A moment hierarchy for spins 5/2 on a 13-site fragment of the body-centred cubic lattice

All 13 sites have spin s = 5/2. H = Σ J Sᵢ·Sⱼ over 15 bonds:
J = 1 on 1–2, 1–3, 2–4, 3–4, 4–6, 5–8, 5–9, 6–9, 6–11, 7–10, 7–11, 8–12, 9–12, 10–13, 11–13
It has 1.3×10¹⁰ states and 48 site symmetries. Enclose its ground-state energy E₀.

Bounds are rounded outwards (lower ones down, upper ones up). Gaps and percentages come from the printed bounds.

Luttinger–Tisza. As a matrix, J + diag(μ) ⪰ 0 for μ = 2 on {1,2,3,5,7,8,10,12,13} and 3 on {4,6,9,11}. Then H + ½Σ μSᵢ² is a sum of squares, and E₀ ≥ −½Σ μ s(s+1) = −½(9×2×8.75 + 4×3×8.75) ≥ −131.25. With s² instead, unentangled states have ⟨H⟩ ≥ −93.75.

Or split H into solvable pieces and their symmetry images, and add up the minima. S(A) sums the spins on the sites A:
  S₄·S(2,3,6) ≥ −(5/2)×(15/2 + 1) = −21.25; likewise S₉·S(5,6,12) and S₁₁·S(6,7,13)
  S₁·S(2,3) ≥ −(5/2)×(5 + 1) = −15; likewise S₈·S(5,12) and S₁₀·S(7,13)
So E₀ ≥ −3×21.25 − 3×15 = −108.75. Luttinger–Tisza's optimum would make S₄·S(2,3,6) ≈ −26.2, below its minimum.

From above, couple spins of sizes a and b to c (a ⊗ b → c), step by step. In a coupled state Sᵢ acts as gᵢS(A) (projection theorem), with g = 1 at first. Joining A to B adds the energy K times the product S(A)·S(B), where K = Σ J gᵢgⱼ over the bonds between them:
  Align S(2,3) to 5: g = 1/2.
  Align S(5,12) to 5: g = 1/2.
  Align S(7,13) to 5: g = 1/2.
  Align S(10,11) to 5: g = 1/2.
  S₁ with S(2,3), 5/2 ⊗ 5 → 5/2: product (8.75 − 8.75 − 30)/2 = −15, K = 2×1×(1/2) = 1, energy −15; g scales by (8.75 − 15)/8.75 = −5/7 and 12/7.
  S(5,12) with S₈, 5 ⊗ 5/2 → 5/2: product (8.75 − 30 − 8.75)/2 = −15, K = 2×1×(1/2) = 1, energy −15; g scales by (30 − 15)/8.75 = 12/7 and −5/7.
  S(1,2,3) with S₆, 5/2 ⊗ 5/2 → 5: product (30 − 8.75 − 8.75)/2 = 6.25, K = 0, energy 0; g scales by 1/2 and 1/2.
  S(1,2,3,6) with S₄, 5 ⊗ 5/2 → 5/2: product (8.75 − 30 − 8.75)/2 = −15, K = 2×1×(3/7) + 1×(1/2) = 19/14, energy −285/14; g scales by (30 − 15)/8.75 = 12/7 and −5/7.
  S(1,2,3,4,6) with S(5,8,12), 5/2 ⊗ 5/2 → 5: product (30 − 8.75 − 8.75)/2 = 6.25, K = 0, energy 0; g scales by 1/2 and 1/2.
  S(1…6,8,12) with S₉, 5 ⊗ 5/2 → 5/2: product (8.75 − 30 − 8.75)/2 = −15, K = 3×1×(3/7) = 9/7, energy −135/7; g scales by (30 − 15)/8.75 = 12/7 and −5/7.
  S(1…6,8,9,12) with S(7,13), 5/2 ⊗ 5 → 15/2: product (63.75 − 8.75 − 30)/2 = 12.5, K = 0, energy 0; g scales by (8.75 + 12.5)/63.75 = 1/3 and 2/3.
  S(1…9,12,13) with S(10,11), 15/2 ⊗ 5 → 5/2: product (8.75 − 63.75 − 30)/2 = −42.5, K = 1×(12/49)×(1/2) + 4×1×(1/3)×(1/2) = 116/147, energy −4930/147.
So E₀ ≤ −2×15 − 285/14 − 135/7 − 4930/147 < −103.18, with S = 5/2.

Matrix-product states of spin 5/2 keeping 10, 30, 100 and 300 multiplets (5 s) certify E₀ ≤ −106.17, −106.40, −106.424 and −106.424. From below, minimize ⟨H⟩ over moments that obey ⟨O†O⟩ ≥ 0 for O in a growing span of operators, and two commutator conditions that any ground state meets. Quadratics are Sᵢ·Sⱼ, Sᵢ×Sⱼ and the symmetric traceless tensors SᵢᵃSⱼᵇ (also with i = j). Gaps are relative to the best trial energy, −106.424:
  the identity and the 13 spins, which is Luttinger–Tisza with the best μ (13 moments, <0.1 s): E₀ ≥ −131.25, gap 23%
  + quadratics on the 15 bonds (68 moments, <0.1 s): E₀ ≥ −107.45, gap 0.96%
  + quadratics on 30 pairs within distance 2 (145 moments, 0.1 s): E₀ ≥ −106.79, gap 0.34%
  + quadratics on all 78 pairs (274 moments, 0.3 s): E₀ ≥ −106.60, gap 0.17%
  + ⟨[H, Sᵢ·Sⱼ×Sₖ]⟩ = 0 (274 moments, 0.2 s): E₀ ≥ −106.57, gap 0.14%
  + ⟨[O†, [H, O]]⟩ ≥ 0 (274 moments, 0.9 s): E₀ ≥ −106.54, gap 0.11%
  + Sᵢ(Sⱼ·Sₖ) and Sᵢ·Sⱼ×Sₖ on connected sites (541 moments, 1 s): E₀ ≥ −106.445, gap 0.020%
So −8.1881 ≤ E₀/13 ≤ −8.1864. Entanglement gains at least −93.75 + 106.424 = 12.674, and the enclosure's width, 0.021, is 0.17% of that.

The quadratics gain 24.65 in reaching −106.60. That bound falls to −108.34 (7% of the gain lost) without Sᵢ·Sⱼ, falls to −123.38 (68% of the gain lost) without Sᵢ×Sⱼ and barely changes without the tensors.

Uncertified mean ⟨Sᵢ·Sⱼ⟩ in the last relaxation (trial state in brackets), for 51 of the 78 pairs:
  distance 1: −7.42 (−7.42) on 6 pairs like 1–2, −7.06 (−7.06) on 6 pairs like 2–4, −6.53 (−6.52) on 3 pairs like 4–6
  distance 2: 6.11 (6.11) on 3 pairs like 1–4, 6.25 (6.25) on 3 pairs like 2–3, 5.54 (5.54) on 6 pairs like 2–6, 5.09 (5.09) on 3 pairs like 4–9
  distance 3: −5.34 (−5.34) on 3 pairs like 1–6
  distance 4: 4.58 (4.59) on 6 pairs like 1–9
  distance 5: −4.44 (−4.45) on 12 pairs like 1–5
The pieces' gap of 2.2% arises as the trial state's unrounded correlations give S₄·S(2,3,6) ≈ −20.64 against −21.25 and S₁·S(2,3) ≈ −14.84 against −15.

With ⟨H⟩ at most the trial energy, quadratics and commutators certify that in any ground state ⟨Sᵢ·Sⱼ⟩, averaged over the 3 pairs like 4–6, is in [−6.6, −6.45], below the unentangled limit −6.25. Likewise 8.2 ≤ S(S+1) ≤ 9.8, so the total spin is 5/2. As no loop is frustrated, Lieb–Mattis agrees.